Counting the levels of a sum of two powers

In the continuum in three dimensions, H = −∇² + V(r) (ħ = 1, mass ½), with V(r) = r² + 0.2√r. For E = 18, 14 and 9, limit the number N(ℓ) of levels below E with angular momentum ℓ, and the total Σ(2ℓ + 1)N(ℓ).

Limits and their constants are rounded outwards to the digits shown (lower ones down, upper ones up), before being turned into whole counts. The tables' limits and the percentages come from the printed numbers.

In t = ln r, N(ℓ) counts the levels of −d²/dt² − q below −λ², where λ = ℓ + ½ and q = r²(E − V). At E = 18, q = 18r² − 0.2r^(5/2) − r⁴, which peaks at r ≈ 3.0 and vanishes at 4.19. As q ≤ 77.93 ≤ 9.5², only ℓ ≤ 8 can count (Hardy). Each nodal interval needs its own share of ∫q₊^p dt, where q₊ = max(q, 0) (Bargmann for p = 1, otherwise Glaser–Martin–Grosse–Thirring):
∫q₊ dt ≈ 78.076, times 1/2, gives N ≤ 39.04/λ
∫q₊² dt ≈ 4056.2, times 3/16, gives N ≤ 760.6/λ³
∫q₊⁴ dt ≈ 1.6891×10⁷, times 945/8192, gives N ≤ 1949000/λ⁷
∫√q₊ dt ≈ 13.892, times 2/π, gives N ≤ 8.85, as V is monotonic (Calogero–Cohn)
Solvable wells in t, with y ∝ r^b, give both limits. Morse's c + A(2y − y²) has ⌈(√A − √(λ² − c))/|b| − ½⌉ levels. A negative count means none. Interval arithmetic proves:
(a) Aimed at ℓ = 6, y = (r/3)² allows q ≥ −8.19 + 85(2y − y²), so N ≥ ⌈4.109 − √(λ² + 8.19)/2⌉.
(b) Aimed at ℓ = 0, y = (r/2.8)² allows q ≥ 70(2y − y²), so N ≥ ⌈3.683 − λ/2⌉.
(c) Aimed at ℓ = 0, y = (r/3)² allows q ≤ 81(2y − y²), so N ≤ ⌈4.000 − λ/2⌉.
The table has the three integral limits that depend on λ, which are to be rounded down, and the lettered ones, which are to be rounded up. Then come the range that all the limits prove, Calogero and Cohn's included, and the true N from a validated node count.
ℓ | p=1 | p=2 | p=4 | (a) | (b) | (c) | proved | N
0 | 78.1 | 6090 | 250000000 | 2.65 | 3.43 | 3.75 | 4 | 4
1 | 26.1 | 226 | 115000 | 2.49 | 2.93 | 3.25 | 3–4 | 4
2 | 15.7 | 48.7 | 3200 | 2.20 | 2.43 | 2.75 | 3 | 3
3 | 11.2 | 17.8 | 303 | 1.84 | 1.93 | 2.25 | 2–3 | 3
4 | 8.68 | 8.35 | 52.2 | 1.44 | 1.43 | 1.75 | 2 | 2
5 | 7.10 | 4.58 | 12.9 | 1.009 | 0.93 | 1.25 | 2 | 2
6 | 6.01 | 2.77 | 3.98 | 0.55 | 0.43 | 0.75 | 1 | 1
7 | 5.21 | 1.81 | 1.47 | 0.09 | −0.07 | 0.25 | 1 | 1
8 | 4.60 | 1.24 | 0.61 | −0.38 | −0.57 | −0.25 | 0 | 0
The total, 120, is bracketed by 4 + 9 + 15 + 14 + 18 + 22 + 13 + 15 = 110 and 4 + 12 + 15 + 21 + 18 + 22 + 13 + 15 = 120. For ℓ ≤ 8, Bargmann alone allows 678, and all the integrals 285. Numerically, as λ rises from ½, N drops at λ ≈ 1.84, 3.84, 5.83 and 7.83. These have Σλ ≈ 19.34 and Σλ³ ≈ 741.1, which are 50% and 97% of their Lieb–Thirring limits, 39.04 and 760.6.

At E = 14, q = 14r² − 0.2r^(5/2) − r⁴, which peaks at r ≈ 2.6 and vanishes at 3.69. As q ≤ 46.77 ≤ 7.5², only ℓ ≤ 6 can count. The integrals are about 46.871, 1461.2, 2191100 and 10.765, so N ≤ 23.44/λ, 274.0/λ³, 252800/λ⁷ and 6.86.
(a) Aimed at ℓ = 0, y = (r/2.6)² allows q ≥ 46(2y − y²), so N ≥ ⌈2.891 − λ/2⌉.
(b) Aimed at ℓ = 4, y = (r/2.6)² allows q ≤ 1.83 + 45(2y − y²), so N ≤ ⌈2.855 − √(λ² − 1.83)/2⌉ for λ² > 1.83.
(c) Aimed at ℓ = 0, y = (r/2.7)² allows q ≤ 0.05 + 50(2y − y²), so N ≤ ⌈3.036 − √(λ² − 0.05)/2⌉.
ℓ | p=1 | p=2 | p=4 | (a) | (b) | (c) | proved | N
0 | 46.9 | 2200 | 32400000 | 2.64 | none | 2.82 | 3 | 3
1 | 15.7 | 81.2 | 14800 | 2.14 | 2.54 | 2.30 | 3 | 3
2 | 9.38 | 17.6 | 415 | 1.64 | 1.81 | 1.80 | 2 | 2
3 | 6.70 | 6.40 | 39.3 | 1.14 | 1.25 | 1.29 | 2 | 2
4 | 5.21 | 3.01 | 6.77 | 0.64 | 0.71 | 0.79 | 1 | 1
5 | 4.27 | 1.65 | 1.67 | 0.14 | 0.19 | 0.29 | 1 | 1
6 | 3.61 | 0.998 | 0.52 | −0.36 | −0.32 | −0.21 | 0 | 0
The total is exactly 3 + 9 + 10 + 14 + 9 + 11 = 56.

At E = 9, q = 9r² − 0.2r^(5/2) − r⁴, which peaks at r ≈ 2.1 and vanishes at 2.94. As q ≤ 18.98 ≤ 4.5², only ℓ ≤ 3 can count. The integrals are about 19.033, 240.72, 59412 and 6.8627, so N ≤ 9.517/λ, 45.14/λ³, 6854/λ⁷ and 4.37.
(a) Aimed at ℓ = 0, y = (r/2)² allows q ≥ −0.08 + 18(2y − y²), so N ≥ ⌈1.621 − √(λ² + 0.08)/2⌉.
(b) Aimed at ℓ = 2, y = (r/2.1)² allows q ≤ 0.2 + 19(2y − y²), so N ≤ ⌈1.680 − √(λ² − 0.2)/2⌉.
(c) Aimed at ℓ = 0, y = (r/2.2)² allows q ≤ 0.06 + 21(2y − y²), so N ≤ ⌈1.792 − √(λ² − 0.06)/2⌉.
ℓ | p=1 | p=2 | p=4 | (a) | (b) | (c) | proved | N
0 | 19.1 | 362 | 878000 | 1.33 | 1.57 | 1.58 | 2 | 2
1 | 6.35 | 13.4 | 402 | 0.85 | 0.97 | 1.06 | 1 | 1
2 | 3.81 | 2.89 | 11.3 | 0.36 | 0.46 | 0.55 | 1 | 1
3 | 2.72 | 1.06 | 1.07 | −0.14 | −0.05 | 0.05 | 0 | 0
The total is exactly 2 + 3 + 5 = 10.